Bounds on the lowest ²Σu⁺ and ⁴Σu⁺ levels of three electrons on four charges 5/4 (line with spacings R, 2R and R, R = 1.5 bohr)

Three electrons move in the continuum around fixed point charges: X(1), X(2), X(3) and X(4) lie on a line in that order, with spacings R, 2R and R, where R = 1.5. In atomic units Ĥ = h₁ + h₂ + h₃ + 1/r₁₂ + 1/r₁₃ + 1/r₂₃, with h = −∇²/2 − (5/4)/r_X(1) − (5/4)/r_X(2) − (5/4)/r_X(3) − (5/4)/r_X(4). Energies omit the Coulomb energy among the centres, 2·(25/16)/1.5 + (25/16)/3 + 2·(25/16)/4.5 + (25/16)/6 ≈ 3.559. The point group is D∞h, of whose rotations about the z axis only multiples of 45° are used to sort the states. In each of the sectors ²Σu⁺ (transforming like z) and ⁴Σu⁺, the levels are E₀ ≤ E₁ ≤ …, with each multiplet counted once. Enclose E₀.

Bounds are rounded outwards (lower ones and ρ down, upper ones up). Percentage gaps come from the printed numbers.

The simplest bound unites the centres. With the hydrogen-like g_A = −∇²/2 − 5/r_A, h = (1/4)g_X(1) + (1/4)g_X(2) + (1/4)g_X(3) + (1/4)g_X(4), so dropping the repulsion and filling each g's shells gives at least −28.125 for doublets (1s² 2s) and −18.75 for quartets (1s 2s 2p). The states of h below −0.589 are counted by the eigenvalues above 1 of its Birman–Schwinger kernel. Expanding that in 1540 Sturmians, with a bound on the rest, shows that eigenvalue number 27 is at most 0.986, so there are only 26: 6×σg + 4×σu + 3×πu + 2×πg + δg + δu + φu. Gaussian orbitals |i⟩ approximate those, and πg + σg + πu more allow for correlation. Bounds on their residuals prove h ≥ Σ eᵢ|i⟩⟨i| − 0.589(1 − P), where P projects on all 31. These are the main ones used below, with their radius about the centre of charge, their mean inverse distance from each kind of centre (which shows where they sit) and their e:

orbital | √⟨r²⟩ | ⟨1/r_X(1)⟩ | ⟨1/r_X(2)⟩ | e
1σg | 2.24 | 0.56 | 0.77 | −2.4020
1σu | 2.42 | 0.62 | 0.75 | −2.3432
2σg | 2.66 | 0.61 | 0.53 | −1.7265
2σu | 2.94 | 0.63 | 0.61 | −1.5195
1πu | 2.7 | 0.32 | 0.43 | −1.3149
1πg | 3.2 | 0.36 | 0.40 | −1.1558
3σg | 3.3 | 0.30 | 0.44 | −1.1287
1δg | 3.7 | 0.25 | 0.30 | −0.8670
4σg | 4.0 | 0.32 | 0.36 | −0.8611

Without repulsion a configuration has its bare energy, the sum of its e. Bazley's projection restores part of the repulsion: by Cauchy–Schwarz, 1/r₁₂ is at least the operator that is (Q r₁₂ Q)⁻¹ on a set Q of orbital pairs and 0 elsewhere. One use of it is to split Ĥ into pairs, as half the sum of hᵢ + hⱼ + 2/rᵢⱼ. Each term is then above −4.256 (³Σu⁺) as a triplet and −4.257 (¹Σg⁺) as a singlet. That gives (3/4)(−4.256 − 4.257) ≥ −6.385 for doublets, which have on average 3/2 pairs of each kind, and (3/2)(−4.256) ≥ −6.384 for quartets, whose three pairs are all triplets. With the three projected repulsions kept together, a state with an electron outside P is only known to lie above the other two electrons' bound plus that electron's −0.589. That is a ceiling on the bounds, at −4.500 − 0.589 = −5.089 for doublets and −4.495 − 0.589 = −5.084 for quartets. With all pairs in Q, the sectors with the lowest bounds are:

sector | lowest configuration | bare | configurations | E₀ ≥
²Σu⁺ | (1σg)² 1σu | −2.4020 − 2.4020 − 2.3432 = −7.1472 | 574 | −5.950
²Σg⁺ | 1σg (1σu)² | −2.4020 − 2.3432 − 2.3432 = −7.0884 | 588 | −5.891
²Πu | (1σg)² 1πu | −2.4020 − 2.4020 − 1.3149 = −6.1189 | 845 | −5.155
²Πg | 1σg 1σu 1πu | −2.4020 − 2.3432 − 1.3149 = −6.0601 | 831 | −5.129
²Δg | (1σg)² 1δg | −2.4020 − 2.4020 − 0.8670 = −5.6710 | 612 | ceiling
⁴Σu⁺ | 1σg 1σu 2σg | −2.4020 − 2.3432 − 1.7265 = −6.4717 | 243 | −5.509
⁴Σg⁺ | 1σg 1σu 2σu | −2.4020 − 2.3432 − 1.5195 = −6.2647 | 220 | −5.305
⁴Πg | 1σg 1σu 1πu | −2.4020 − 2.3432 − 1.3149 = −6.0601 | 387 | −5.159
⁴Πu | 1σg 1σu 1πg | −2.4020 − 2.3432 − 1.1558 = −5.9010 | 379 | ceiling
⁴Δu | 1σg 1σu 1δg | −2.4020 − 2.3432 − 0.8670 = −5.6122 | 277 | ceiling

The next bare energies in ²Σu⁺ are 1σg 1σu 2σg at −6.4717, (1σg)² 2σu at −6.3235 and (1σu)² 2σu at −6.2059. The next bare energies in ⁴Σu⁺ are 1σg 1σu 3σg at −5.8739, 1σg 2σg 2σu at −5.6480 and 1σg 1σu 4σg at −5.6063. With Q limited to pairs of the lowest orbitals (39 s in all), the ceiling and the first two levels' bounds are:

orbitals | ²Σu⁺ ceiling | E₀ ≥ | E₁ ≥ | ⁴Σu⁺ ceiling | E₀ ≥ | E₁ ≥
2 | −5.100 | −6.233 | −6.031 | −5.096 | −6.233 | −5.649
3 | −5.092 | −6.022 | −5.999 | −5.088 | −5.627 | −5.603
4 | −5.090 | −5.987 | −5.625 | −5.085 | −5.625 | −5.528
8 | −5.090 | −5.982 | −5.624 | −5.085 | −5.624 | −5.528
12 | −5.089 | −5.969 | −5.415 | −5.084 | −5.521 | −5.357
18 | −5.089 | −5.964 | −5.402 | −5.084 | −5.512 | −5.122
26 | −5.089 | −5.962 | −5.399 | −5.084 | −5.511 | ceiling
28 | −5.089 | −5.959 | −5.398 | −5.084 | −5.510 | ceiling
31 | −5.089 | −5.950 | −5.395 | −5.084 | −5.509 | ceiling

For a normalized ψ of K symmetrized correlated Gaussians, λ = ⟨Ĥ⟩ is an upper bound and r = (Ĥ − λ)ψ is the residual. If λ < ρ ≤ E₁, then (Ĥ − E₀)(Ĥ − ρ) ≥ 0, which gives Temple's E₀ ≥ λ − ‖r‖²/(ρ − λ). Even with half its kinetic energy, h is certified to stay above −3.7. So with T the electrons' kinetic energy and any s > 0, Ĥ + c ≥ (T + s)/2 for c = 11.1 + s/2. Dividing the product by Ĥ + c discounts the residual's short wavelengths, and gives the weighted bound E₀ ≥ λ − μ(ρ + c)/(ρ − λ) for a certified μ ≥ 2⟨r|(T + s)⁻¹|r⟩. Both norms are rounded up far enough to cover the rounding of λ.

²Σu⁺ has ρ = −5.395, s = 2 and c = 12.1:

K | λ | ‖r‖² | μ | Temple's bound | weighted bound | seconds
2 | −5.620 | 2.93 | 0.399 | −18.7 | −17.511 | 0.2
4 | −5.737 | 2.70 | 0.240 | −13.64 | −10.443 | 0.5
8 | −5.834 | 2.22 | 0.111 | −10.90 | −7.530 | 1.1
16 | −5.873 | 1.59 | 0.0445 | −9.20 | −6.498 | 2.7
32 | −5.890 | 1.05 | 0.0167 | −8.02 | −6.117 | 7.2
64 | −5.8961 | 0.618 | 0.00522 | −7.13 | −5.9660 | 27
128 | −5.8979 | 0.339 | 0.00141 | −6.572 | −5.9167 | 98

In the last row ρ − λ = 0.5029, so the weighted bound subtracts 0.00141·6.705/0.5029 ≤ 0.0188.

⁴Σu⁺ has ρ = −5.084, s = 2 and c = 12.1:

K | λ | ‖r‖² | μ | Temple's bound | weighted bound | seconds
2 | −5.243 | 2.40 | 0.282 | −20.4 | −17.687 | 0.2
4 | −5.374 | 2.42 | 0.164 | −13.72 | −9.342 | 0.3
8 | −5.433 | 1.96 | 0.0832 | −11.05 | −7.106 | 1.0
16 | −5.465 | 1.43 | 0.0365 | −9.22 | −6.138 | 2.7
32 | −5.479 | 0.869 | 0.0126 | −7.68 | −5.703 | 7.0
64 | −5.4837 | 0.494 | 0.00322 | −6.72 | −5.5403 | 28
128 | −5.4849 | 0.251 | 0.000673 | −6.111 | −5.4967 | 110

In the last row ρ − λ = 0.4009, so the weighted bound subtracts 0.000673·7.016/0.4009 ≤ 0.0118.

Here are the lower bounds together. In brackets is each one's gap to the best upper bound, relative to the ionization energy (the ion's ground energy, from a separate trial function, less this level's upper bound: −4.497 + 5.897 = 1.400 for ²Σu⁺) and the mean electron repulsion (0.946 for ⁴Σu⁺).

method | ²Σu⁺ | ⁴Σu⁺
united centres | −28.125 (1588%) | −18.75 (1402%)
bare | −7.1472 (89%) | −6.4717 (104%)
pairs | −6.385 (35%) | −6.384 (95%)
Bazley, 31 orbitals | −5.950 (3.7%) | −5.509 (2.5%)
Temple | −6.572 (48%) | −6.111 (66%)
weighted | −5.9167 (1.3%) | −5.4967 (1.2%)
E₀ ∈ | [−5.9167, −5.8979] | [−5.4967, −5.4849]

⁴Σu⁺ − ²Σu⁺ is in [0.4012, 0.4318], and the first row whose bound on ⁴Σu⁺ proves that order is "Bazley, 31 orbitals". Adding at least 3.559 for the centres puts ⁴Σu⁺ above −1.938, at least 0.405 above separated centres with one 1s electron on a charge 5/4, one 1s electron on another charge 5/4 and one 1s electron on another charge 5/4 (−25/32 − 25/32 − 25/32 = −2.34375). The lowest doublet is ²Σu⁺, as the same methods give ²Σg⁺ ≥ −5.891, ²Πu ≥ −5.155, ²Πg ≥ −5.129 and at least −5.089 in every other sector. The lowest quartet is ⁴Σu⁺, as the same methods give ⁴Σg⁺ ≥ −5.305, ⁴Πg ≥ −5.159 and at least −5.084 in every other sector. The last trial functions have these means, which are not bounds (Σ runs over the electrons or their pairs, and equivalent centres are averaged):

state | kinetic energy | r₁₂ | Σ1/rᵢⱼ | Σ1/r_X(1) | Σ1/r_X(2)
²Σu⁺ | 2.538 | 3.63 | 1.140 | 1.783 | 2.047
⁴Σu⁺ | 2.848 | 3.88 | 0.946 | 1.808 | 1.904